A lower bound worked in full for nitric acid (HNO₃), (4e, 4o)

The model geometry is planar Cs, with these bond lengths in Å: N–O1 1.38; N–O2 1.19; N–O3 1.20; O1–H 0.97. Angles: O2–N–O1 114°, O3–N–O1 116°, H–O1–N 104°. Dihedral: O2–N–O1–H 180°. H is the Coulomb Hamiltonian of 4 electrons in the 4 natural orbitals of a ¹A′ CASSCF/cc-pVDZ solution, with 14 inner orbitals (12 a′, 2 a″) kept full.

Orbitals (Cs labels; main atomic weights):
1 (a′): σ(N–O2); O2 2p 56%, N 2p 28%
2 (a″): π(N–O2); O2 2p 68%, N 2p 22%
3 (a″): π*(N–O2, N–O3); N 2p 45%, O2 2p 30%
4 (a′): σ*(N–O2); O2 2p 35%, N 2p 23%, N 2s 22%

With E_pq = Σ_σ a†_pσ a_qσ, and leaving out the constant energy of the nuclei and inner orbitals, H = Σ h_pq E_pq + ½ Σ (pq|rs)(E_pq E_rs − δ_qr E_ps). The integrals below, rounded to whole millihartrees (mEh), define this finite model, whose lower bounds say nothing about the continuum. Those not related to them by permutation symmetry are zero.
h₁₁ = −3006, h₂₂ = −2374, h₃₃ = −1883, h₄₄ = −1861, h₁₄ = 167, h₂₃ = −293
(11|11) = 798, (22|22) = 602, (33|33) = 594, (44|44) = 871, (11|22) = 613, (11|33) = 600, (11|44) = 807, (22|33) = 566, (22|44) = 646, (33|44) = 648
(12|12) = 42, (13|13) = 26, (14|14) = 215, (23|23) = 187, (24|24) = 34, (34|34) = 49
(11|14) = −25, (11|23) = 71, (12|13) = −9, (12|24) = −4, (12|34) = −39, (13|24) = −23, (13|34) = 14, (14|22) = −76, (14|23) = −158, (14|33) = −13, (14|44) = −51, (22|23) = 127, (23|33) = 54, (23|44) = 92, (24|34) = 2

Enclose its lowest singlet energy E by a trial state and a certificate short enough to check.

Energy bounds are rounded outwards (lower ones down, upper ones up), and floors on eigenvalues and the certificate's constant are rounded down. Gaps come from the printed energies.

The determinant Φ with occupations |2200⟩ has E₀ = 2h₁₁ + 2h₂₂ + (11|11) + (22|22) + 4(11|22) − 2(12|12) = −6992. These orthogonal functions have its spin:
E₃₂E₄₁Φ, with squared norm 4 and coupling to Φ −2(13|24) + 4(14|23) = −586
E₃₂²Φ/2, with coupling to Φ (23|23) = 187, lies −2h₂₂ + 2h₃₃ − (22|22) + (33|33) − 4(11|22) + 4(11|33) + 2(12|12) − 2(13|13) = 954 above it
E₄₁²Φ/2, with coupling to Φ (14|14) = 215
E₃₁²E₄₂²Φ/4, with coupling to Φ 0
On Φ and these, H − E₀ has the lower triangle [0; −586, 8298; 187, −554, 954; 215, −554, 0, 2511; 0, −586, 215, 187, 3463]. The coefficients 1, 0.05, −0.16, −0.07, 0.02 give E ≤ −6992 − 80.0131/1.0409 ≤ −7068.86. Full CI, which is numerically exact, gives E ≤ −7072.207, so the correlation energy E₀ − E is 80.207 mEh.

On 4 electrons, H is a sum over pairs of K = (h + h′)/3 + v, where h and h′ act on the pair's two electrons and v is their repulsion. A singlet has on average 3 singlet and 3 triplet pairs. Each costs at least K's lowest eigenvalue for its spin (the D condition). The normalized pair 11 has 2×(−3006)/3 + 798 = −1206.0, and 12 has (−3006 − 2374)/3 + 613 ± 42. Here are K's blocks, as rounded lower triangles, each with a floor on its eigenvalues that was proved by exact elimination.
Singlet 11, 14, 22, 23, 33, 44: [−1206.0; 43.4, −600.3; 42.0, −5.7, −980.7; −12.7, −62.0, 41.5, −666.0; 26.0, 19.8, 187.0, −61.8, −661.3; 215.0, 6.6, 34.0, 2.8, 49.0, −369.7] ≥ −1265.1
Singlet 12, 13, 24, 34: [−1138.3; −35.7, −1003.7; −24.3, −197.0, −731.7; −181.0, 56.7, −3.7, −551.0] ≥ −1199.0
Triplet 12, 13, 24, 34: [−1222.3; −17.7, −1055.7; 16.3, 119.0, −799.7; 135.0, −28.7, −7.7, −649.0] ≥ −1254.7
Triplet 14, 23: [−1030.3; −16.0, −1040.0] ≥ −1051.9
So E ≥ −3×1265.1 − 3×1254.7 = −7559.4, a gap of 607% of the correlation energy.

Holes give the Q condition. The full shell has the Fock elements F₁₁ = −3006 + 798 + 2×613 − 42 + 2×600 − 26 + 2×807 − 215 = 1549, F₂₂ = −2374 + 602 + 2×613 − 42 + 2×566 − 187 + 2×646 − 34 = 1615, F₃₃ = −1883 + 594 + 2×600 − 26 + 2×566 − 187 + 2×648 − 49 = 2077, F₄₄ = −1861 + 871 + 2×807 − 215 + 2×646 − 34 + 2×648 − 49 = 2914, F₁₄ = −97 and F₂₃ = 221, and the energy tr(h + F) = −969. Its 4 holes have −F for h and the same repulsion, and form 3 singlet and 3 triplet pairs.
Singlet 11, 14, 22, 23, 33, 44: [−234.7; 10.4, −465.7; 42.0, −5.7, −474.7; −12.7, −62.0, 75.4, −477.7; 26.0, 19.8, 187.0, −27.8, −790.7; 215.0, −26.4, 34.0, 2.8, 49.0, −1071.7] ≥ −1130.3
Singlet 12, 13, 24, 34: [−399.7; −11.7, −582.7; −47.7, −197.0, −829.7; −181.0, 33.3, 20.3, −966.7] ≥ −1025.0
Triplet 12, 13, 24, 34: [−483.7; 6.3, −634.7; 39.7, 119.0, −897.7; 135.0, −5.3, 16.3, −1064.7] ≥ −1095.2
Triplet 14, 23: [−895.7; −16.0, −851.7] ≥ −901.0
So E ≥ −969 − 3×1130.3 − 3×1095.2 = −7645.5, a gap of 715%.

Subtracting squares first does better. Let γ_pq = ⟨E_pq⟩ and Γ_pq,rs = Σ_στ ⟨a†_pσ a†_qτ a_sτ a_rσ⟩ = Γ_qp,sr = Γ_rs,pq in a real state, so that ⟨H⟩ = Σ h_pq γ_pq + ½ Σ (pr|qs) Γ_pq,rs. ‖B‖² is ⟨B†B⟩ summed over any spin components, P†_pq = a†_p↑a†_q↓ + a†_q↑a†_p↓ (one term if p = q), and T†_pq creates a normalized triplet pair.
s₁ = ‖T†₁₄‖² = 3 − 1.5γ₁₁ − 1.5γ₄₄ + 0.5Γ₁₄,₁₄ − 0.5Γ₁₄,₄₁
s₂ = ‖E₁₄ − 0.48E₂₃ − 0.2E₃₂ + 0.14E₄₁‖² = 0.0196γ₁₁ + 0.04γ₂₂ + 0.2304γ₃₃ + γ₄₄ + 1.0196Γ₁₄,₄₁ + 0.2704Γ₂₃,₃₂ + 0.28Γ₁₁,₄₄ − 0.5344Γ₁₂,₄₃ − 1.016Γ₁₃,₄₂ + 0.192Γ₂₂,₃₃
s₃ = ‖P†₁₁ + 0.21P†₂₂ + 0.11P†₄₄ + 0.07P†₃₃‖² = 1.0611 − γ₁₁ − 0.0441γ₂₂ − 0.0049γ₃₃ − 0.0121γ₄₄ + 0.5Γ₁₁,₁₁ + 0.02205Γ₂₂,₂₂ + 0.00245Γ₃₃,₃₃ + 0.00605Γ₄₄,₄₄ + 0.21Γ₁₁,₂₂ + 0.07Γ₁₁,₃₃ + 0.11Γ₁₁,₄₄ + 0.0147Γ₂₂,₃₃ + 0.0231Γ₂₂,₄₄ + 0.0077Γ₃₃,₄₄
s₄ = ‖P†₁₂ − 0.54P†₂₄ − 0.23P†₁₃ − 0.09P†₃₄‖² = 2.7052 − 1.0529γ₁₁ − 1.2916γ₂₂ − 0.061γ₃₃ − 0.2997γ₄₄ + 1.0386γ₁₄ + 0.3628γ₂₃ + Γ₁₂,₁₂ + Γ₁₂,₂₁ + 0.0529Γ₁₃,₁₃ + 0.0529Γ₁₃,₃₁ + 0.2916Γ₂₄,₂₄ + 0.2916Γ₂₄,₄₂ + 0.0081Γ₃₄,₃₄ + 0.0081Γ₃₄,₄₃ − 0.46Γ₁₂,₁₃ − 1.08Γ₁₂,₂₄ − 0.46Γ₁₂,₃₁ − 0.18Γ₁₂,₃₄ − 1.08Γ₁₂,₄₂ − 0.18Γ₁₂,₄₃ + 0.2484Γ₁₃,₂₄ + 0.0414Γ₁₃,₃₄ + 0.2484Γ₁₃,₄₂ + 0.0414Γ₁₃,₄₃ + 0.0972Γ₂₄,₃₄ + 0.0972Γ₂₄,₄₃
s₅ = ‖P†₂₃ + 0.89P†₂₂ − 0.1P†₁₄ + 0.06P†₃₃‖² = 2.8157 − 0.01γ₁₁ − 1.7921γ₂₂ − 1.0036γ₃₃ − 0.01γ₄₄ − 1.9γ₂₃ + 0.01Γ₁₄,₁₄ + 0.01Γ₁₄,₄₁ + 0.39605Γ₂₂,₂₂ + Γ₂₃,₂₃ + Γ₂₃,₃₂ + 0.0018Γ₃₃,₃₃ − 0.178Γ₁₄,₂₂ − 0.2Γ₁₄,₂₃ − 0.2Γ₁₄,₃₂ − 0.012Γ₁₄,₃₃ + 1.78Γ₂₂,₂₃ + 0.0534Γ₂₂,₃₃ + 0.12Γ₂₃,₃₃
s₆ = ‖E₂₄ − 0.3E₁₃ + 0.26E₂₁‖² = 0.0676γ₁₁ + 0.09γ₃₃ + γ₄₄ + 0.52γ₁₄ + 0.0676Γ₁₂,₂₁ + 0.09Γ₁₃,₃₁ + Γ₂₄,₄₂ − 0.156Γ₁₁,₂₃ + 0.52Γ₁₂,₂₄ − 0.6Γ₁₄,₃₂
s₇ = ‖P†₂₂ − 0.22P†₁₁ + 0.19P†₃₃ + 0.02P†₄₄‖² = 1.0849 − 0.0484γ₁₁ − γ₂₂ − 0.0361γ₃₃ − 0.0004γ₄₄ + 0.0242Γ₁₁,₁₁ + 0.5Γ₂₂,₂₂ + 0.01805Γ₃₃,₃₃ + 0.0002Γ₄₄,₄₄ − 0.22Γ₁₁,₂₂ − 0.0418Γ₁₁,₃₃ − 0.0044Γ₁₁,₄₄ + 0.19Γ₂₂,₃₃ + 0.02Γ₂₂,₄₄ + 0.0038Γ₃₃,₄₄
s₈ = ‖P†₁₃ + 0.21P†₁₂ − 0.02P†₂₄ − 0.01P†₃₄‖² = 2.0892 − 1.0441γ₁₁ − 0.0445γ₂₂ − 1.0001γ₃₃ − 0.0005γ₄₄ + 0.0284γ₁₄ − 0.4204γ₂₃ + 0.0441Γ₁₂,₁₂ + 0.0441Γ₁₂,₂₁ + Γ₁₃,₁₃ + Γ₁₃,₃₁ + 0.0004Γ₂₄,₂₄ + 0.0004Γ₂₄,₄₂ + 0.0001Γ₃₄,₃₄ + 0.0001Γ₃₄,₄₃ + 0.42Γ₁₂,₁₃ − 0.0084Γ₁₂,₂₄ + 0.42Γ₁₂,₃₁ − 0.0042Γ₁₂,₃₄ − 0.0084Γ₁₂,₄₂ − 0.0042Γ₁₂,₄₃ − 0.04Γ₁₃,₂₄ − 0.02Γ₁₃,₃₄ − 0.04Γ₁₃,₄₂ − 0.02Γ₁₃,₄₃ + 0.0004Γ₂₄,₃₄ + 0.0004Γ₂₄,₄₃
s₉ = ‖E₁₃ + 0.26E₂₄ + 0.15E₂₁‖² = 0.0225γ₁₁ + γ₃₃ + 0.0676γ₄₄ + 0.078γ₁₄ + 0.0225Γ₁₂,₂₁ + Γ₁₃,₃₁ + 0.0676Γ₂₄,₄₂ + 0.3Γ₁₁,₂₃ + 0.078Γ₁₂,₂₄ + 0.52Γ₁₄,₃₂
s₁₀ = ‖E₂₃ + 0.52E₁₄ + 0.14E₃₂ − 0.05E₄₁‖² = 0.0025γ₁₁ + 0.0196γ₂₂ + γ₃₃ + 0.2704γ₄₄ + 0.2729Γ₁₄,₄₁ + 1.0196Γ₂₃,₃₂ − 0.052Γ₁₁,₄₄ + 0.0456Γ₁₂,₄₃ + 1.026Γ₁₃,₄₂ + 0.28Γ₂₂,₃₃

In ⟨H⟩ − 278.6s₁ − 509.3s₂ − 318s₃ − 97s₄ − 58s₅ − 179.1s₆ − 127s₇ − 67s₈ − 35.2s₉ − 78s₁₀, these coefficients change:
constant: −3×278.6 − 1.0611×318 − 2.7052×97 − 2.8157×58 − 1.0849×127 − 2.0892×67 ≥ −1876.71
γ₁₁: −3006 + 1.5×278.6 − 0.0196×509.3 + 318 + 1.0529×97 + 0.01×58 − 0.0676×179.1 + 0.0484×127 + 1.0441×67 − 0.0225×35.2 − 0.0025×78 ≈ −2114.36
γ₂₂: −2374 − 0.04×509.3 + 0.0441×318 + 1.2916×97 + 1.7921×58 + 127 + 0.0445×67 − 0.0196×78 ≈ −2022.67
γ₃₃: −1883 − 0.2304×509.3 + 0.0049×318 + 0.061×97 + 1.0036×58 − 0.09×179.1 + 0.0361×127 + 1.0001×67 − 35.2 − 78 ≈ −1992.39
γ₄₄: −1861 + 1.5×278.6 − 509.3 + 0.0121×318 + 0.2997×97 + 0.01×58 − 179.1 + 0.0004×127 + 0.0005×67 − 0.0676×35.2 − 0.2704×78 ≈ −2121.39
γ₁₄: 334 − 1.0386×97 − 0.52×179.1 − 0.0284×67 − 0.078×35.2 ≈ 135.48
γ₂₃: −586 − 0.3628×97 + 1.9×58 + 0.4204×67 ≈ −482.82
Γ₁₁,₁₁: 399 − 0.5×318 − 0.0242×127 ≈ 236.93
Γ₁₂,₁₂: 613 − 97 − 0.0441×67 ≈ 513.05
Γ₁₂,₂₁: 42 − 97 − 0.0676×179.1 − 0.0441×67 − 0.0225×35.2 ≈ −70.85
Γ₁₃,₁₃: 600 − 0.0529×97 − 67 ≈ 527.87
Γ₁₃,₃₁: 26 − 0.0529×97 − 0.09×179.1 − 67 − 35.2 ≈ −97.45
Γ₁₄,₁₄: 807 − 0.5×278.6 − 0.01×58 = 667.12
Γ₁₄,₄₁: 215 + 0.5×278.6 − 1.0196×509.3 − 0.01×58 − 0.2729×78 ≈ −186.85
Γ₂₂,₂₂: 301 − 0.02205×318 − 0.39605×58 − 0.5×127 ≈ 207.52
Γ₂₃,₂₃: 566 − 58 = 508
Γ₂₃,₃₂: 187 − 0.2704×509.3 − 58 − 1.0196×78 ≈ −88.24
Γ₂₄,₂₄: 646 − 0.2916×97 − 0.0004×67 ≈ 617.69
Γ₂₄,₄₂: 34 − 0.2916×97 − 179.1 − 0.0004×67 − 0.0676×35.2 ≈ −175.79
Γ₃₃,₃₃: 297 − 0.00245×318 − 0.0018×58 − 0.01805×127 ≈ 293.82
Γ₃₄,₃₄: 648 − 0.0081×97 − 0.0001×67 ≈ 647.21
Γ₃₄,₄₃: 49 − 0.0081×97 − 0.0001×67 ≈ 48.21
Γ₄₄,₄₄: 435.5 − 0.00605×318 − 0.0002×127 ≈ 433.55
Γ₁₁,₂₂: 42 − 0.21×318 + 0.22×127 = 3.16
Γ₁₁,₂₃: −18 + 0.156×179.1 − 0.3×35.2 ≈ −0.62
Γ₁₁,₃₃: 26 − 0.07×318 + 0.0418×127 ≈ 9.05
Γ₁₁,₄₄: 215 − 0.28×509.3 − 0.11×318 + 0.0044×127 + 0.052×78 ≈ 42.03
Γ₁₂,₁₃: 142 + 0.46×97 − 0.42×67 = 158.48
Γ₁₂,₂₄: −8 + 1.08×97 − 0.52×179.1 + 0.0084×67 − 0.078×35.2 ≈ 1.45
Γ₁₂,₃₁: −18 + 0.46×97 − 0.42×67 = −1.52
Γ₁₂,₃₄: −46 + 0.18×97 + 0.0042×67 ≈ −28.26
Γ₁₂,₄₂: −152 + 1.08×97 + 0.0084×67 ≈ −46.68
Γ₁₂,₄₃: −316 + 0.5344×509.3 + 0.18×97 + 0.0042×67 − 0.0456×78 ≈ −29.65
Γ₁₃,₂₄: −78 − 0.2484×97 + 0.04×67 ≈ −99.41
Γ₁₃,₃₄: 28 − 0.0414×97 + 0.02×67 ≈ 25.32
Γ₁₃,₄₂: −316 + 1.016×509.3 − 0.2484×97 + 0.04×67 − 1.026×78 ≈ 100.01
Γ₁₃,₄₃: −26 − 0.0414×97 + 0.02×67 ≈ −28.68
Γ₁₄,₂₂: −8 + 0.178×58 ≈ 2.32
Γ₁₄,₂₃: −78 + 0.2×58 = −66.4
Γ₁₄,₃₂: −46 + 0.2×58 + 0.6×179.1 − 0.52×35.2 ≈ 54.76
Γ₁₄,₃₃: 28 + 0.012×58 ≈ 28.7
Γ₂₂,₂₃: 254 − 1.78×58 = 150.76
Γ₂₂,₃₃: 187 − 0.192×509.3 − 0.0147×318 − 0.0534×58 − 0.19×127 − 0.28×78 ≈ 35.47
Γ₂₂,₄₄: 34 − 0.0231×318 − 0.02×127 ≈ 24.11
Γ₂₃,₃₃: 108 − 0.12×58 = 101.04
Γ₂₄,₃₄: 184 − 0.0972×97 − 0.0004×67 ≈ 174.54
Γ₂₄,₄₃: 4 − 0.0972×97 − 0.0004×67 ≈ −5.46
Γ₃₃,₄₄: 49 − 0.0077×318 − 0.0038×127 ≈ 46.07
Sharing each, unrounded, among its equal moments gives new integrals, and a new K.
Singlet 11, 14, 22, 23, 33, 44: [−935.72; −3.42, −931.65; 3.16, 1.64, −933.41; −0.44, −5.82, −7.20, −918.60; 9.05, 20.29, 35.47, −42.36, −740.61; 42.03, −40.19, 24.11, 2.83, 46.07, −547.16] ≥ −940.47
Singlet 12, 13, 24, 34: [−936.82; −1.99, −938.50; −0.04, 0.30, −939.46; −28.95, 20.90, 4.07, −675.84] ≥ −940.47
Triplet 12, 13, 24, 34: [−795.11; −0.47, −743.60; 1.48, −99.71, −587.87; 0.69, 4.42, 9.53, −772.26] ≥ −795.17
Triplet 14, 23: [−557.95; −60.58, −742.11] ≥ −760.26
So E ≥ −1876.71 − 3×940.47 − 3×795.17 = −7083.63, a gap of 14%, and with the short trial state −7083.63 ≤ E ≤ −7068.86.

What each square buys, with the weights optimized afresh each time:
square | E ≥ with those up to it | E ≥ with all but it
s₁ | −7361 | −7305
s₂ | −7225.2 | −7280
s₃ | −7210.6 | −7189.9
s₄ | −7140.2 | −7177.4
s₅ | −7123.5 | −7124.4
s₆ | −7111.0 | −7123.0
s₇ | −7095.3 | −7110.9
s₈ | −7088.3 | −7093.2
s₉ | −7086.7 | −7086.9
s₁₀ | −7083.0 | −7086.7

A semidefinite program over all squares of aa, a†a† and a†a (DQG) certifies −7074.189 (a gap of 2.5%, in 0.03 s). Adding T1 and T2′, the sums of two squares of cubic operators whose three-electron terms cancel, gives −7072.321 (a gap of 0.14%, in 0.07 s).